Delsarte–Yudin bounds for 50 particles on the sphere S⁵ with the inverse-cube repulsion 1/r³

N = 50 classical particles lie on the unit sphere in ℝ⁶, and r is the chord between two. The energy E sums 1/r³ over all 1225 pairs, and E₀ is its minimum.

Bounds are rounded outwards (lower ones down, upper ones up). Gaps come from the printed bounds, and shares of the gap are rounded so that they add up.

With t = x·y = 1 − r²/2, a pair has f(t) = 1/(2 − 2t)^(3/2). The zonal polynomials of S⁵ are P₁ = t, P₂ = (6t² − 1)/5, P₃ = (8t³ − 3t)/5, P₄ = (80t⁴ − 48t² + 3)/35, P₅ = (24t⁵ − 20t³ + 3t)/7, P₆ = (112t⁶ − 120t⁴ + 30t² − 1)/21, … By the addition theorem, each structure factor S_k = 1 + (1/25) Σ_pairs P_k(t) is a sum of squares. For h = Σ c_k P_k,
E = 1250 c₀ − 25 h(1) + Σ_pairs (f − h) + 25 Σ_(k≥1) c_k S_k,
so E₀ ≥ 1250 c₀ − 25 h(1) if h ≤ f and c₁, c₂, … ≥ 0.

Where should h touch f? The uniform moments are ⟨t^j⟩ = 0, 1/6, 0, 1/16, 0, 1/32, … If S₁ to S_m vanished, a particle's 49 partners would have Σ t^j = 50⟨t^j⟩ − 1 = −1, 22/3, −1, 17/8, −1, 9/16, … up to j = m. Rule m, the Gauss or Radau quadrature for these sums, puts w partners at each root t of a polynomial. As f's derivatives are nonnegative, its Hermite interpolant there is an h ≤ f. Each has c_k ≥ 0, and proves E₀ ≥ 25 Σ w f. The last column is the rule's own 1 + Σ w P_(m+1)(t), which no real configuration can make negative. All entries are calculated from the unrounded t and w.
m | polynomial | t (w) | f(t) | lower bound | S_(m+1)
1 | 49t + 1 | −0.020 (49) | 0.3430 | 420 | −8.8
2 | (t + 1)(144t − 19) | −1 (6.6), 0.132 (42.4) | 0.1250, 0.4372 | 484.0 | −8.8
3 | 129t² + 15t − 19 | −0.446 (22.12), 0.330 (26.88) | 0.2033, 0.6447 | 545.6 | −2.1
4 | (t + 1)(152t² − 8t − 19) | −1 (1.36), −0.328 (25.08), 0.381 (22.56) | 0.1250, 0.2310, 0.7257 | 558.35 | −0.94
5 | 184t³ + 120t² − 39t − 15 | −0.790 (3.83), −0.260 (24.23), 0.397 (20.94) | 0.1476, 0.2501, 0.7558 | 561.24 | 2.4
At m = 6, the rule has a root outside (−1, 1). Rule 5 has S₇ = 2.5, S₈ = −0.42, S₉ = 0.34, S₁₀ = 1.5, S₁₁ = 1.1.

For an explicit h of degree 5, round the nodes to −0.8, −0.8, −0.3, −0.3, 0.4, 0.4 (doubled where h is tangent). Calculated unrounded and shown to 5 decimals, f's divided differences are
order 0: 0.1464, 0.1464, 0.23853, 0.23853, 0.76073, 0.76073
order 1: 0.122, 0.18425, 0.27523, 0.746, 1.90181
order 2: 0.1245, 0.18194, 0.67253, 1.65117
order 3: 0.11488, 0.40882, 1.39805
order 4: 0.24495, 0.82436
order 5: 0.48284
h = 0.1464 + 0.122(t + 0.8) + 0.1245(t + 0.8)² + 0.11488(t + 0.8)²(t + 0.3) + 0.24495(t + 0.8)²(t + 0.3)² + 0.48284(t + 0.8)²(t + 0.3)²(t − 0.4)
= 0.34873 + 0.50504t + 0.68528t² + 1.04487t³ + 1.11406t⁴ + 0.48284t⁵
= 0.53257 + 0.9874 P₁ + 1.1281 P₂ + 0.90453 P₃ + 0.4874 P₄ + 0.14083 P₅.
Here f − h = (t + 0.8)²(t + 0.3)²(t − 0.4)² f⁽⁶⁾(ξ)/720 ≥ 0, h(1) = 4.18083 and E₀ ≥ 561.1.

Rule 5 violates S₈ ≥ 0. Linear programs go further, with h ≤ f proved in interval arithmetic.
degree | k > 5 held at S_k ≈ 0 | nearest shells t (w) with w ≥ 0.01, uncertified | lower bound | next S_k ≤ −0.002 (k ≤ 20) | seconds
8 | 8 | −0.749 (4.04), −0.253 (23.88), 0.398 (20.85) | 561.33 | S₉ = −0.099 | 0.03
9 | 8, 9 | −0.719 (3.82), −0.251 (23.7), 0.398 (20.83) | 561.35 | – | 0.05

The best of 1000 numerical descents has, numerically, 13 kinds of site, with t from −1 to 0.544. Its verified energy gives 561.35 ≤ E₀ ≤ 564.58. Random positions average 831.8, so the correlation energy (the amount that the upper bound saves) is 267.2. Relative to the correlation energy, the gap is 54% at degree 1, 30% at 2, 7.1% at 3, 2.3% at 4, 1.3% at 5, 1.2% at 8 and 1.2% at 9.

Of the remaining gap of 3.23, Σ (f − h) supplies 61.4% (all shares are uncertified, and from unrounded values). Here the trial's pairs are assigned to the relaxed optimum's nearest shell in t:
r | partners, relaxed | partners, trial | share of gap
1.097 | 20.8 | 20.88 | 50.5%
1.582 | 23.7 | 24.6 | 10.5%
1.854 | 3.82 | 2.56 | 0.3%
1.964 | 0.65 | 0.96 | 0.1%
The S_k supply 38.6%. Forbidding P_k at degree 9 adds the last column to the relative gap. A 0 means zero within the solvers' tolerance.
k | c_k | relaxed S_k | trial S_k | share of gap | loss
1 | 0.988 | 0 | 8.4×10⁻⁷ | under 0.1% | 126%
2 | 1.13 | 0 | 0.0026 | 2.3% | 49%
3 | 0.906 | 0 | 0.0016 | 1.2% | 26%
4 | 0.495 | 0 | 0.0046 | 1.8% | 5.8%
5 | 0.147 | 0 | 0.17 | 19.2% | 1.0%
6 | 0 | 2.5 | 2.9 | 0% | 0
7 | 0 | 2.2 | 0.97 | 0% | 0
8 | 0.0185 | 0 | 0.79 | 11.4% | 0.042%
9 | 0.00941 | 0 | 0.37 | 2.7% | 0.0078%

No slack term can exceed the gap, so a ground state has every r ≥ 0.55 (by interval bounds on the last f − h; the trial's least is 0.955) and S₁ ≤ 3.23/(25c₁) ≤ 0.14, or |Σx| ≤ 2.7.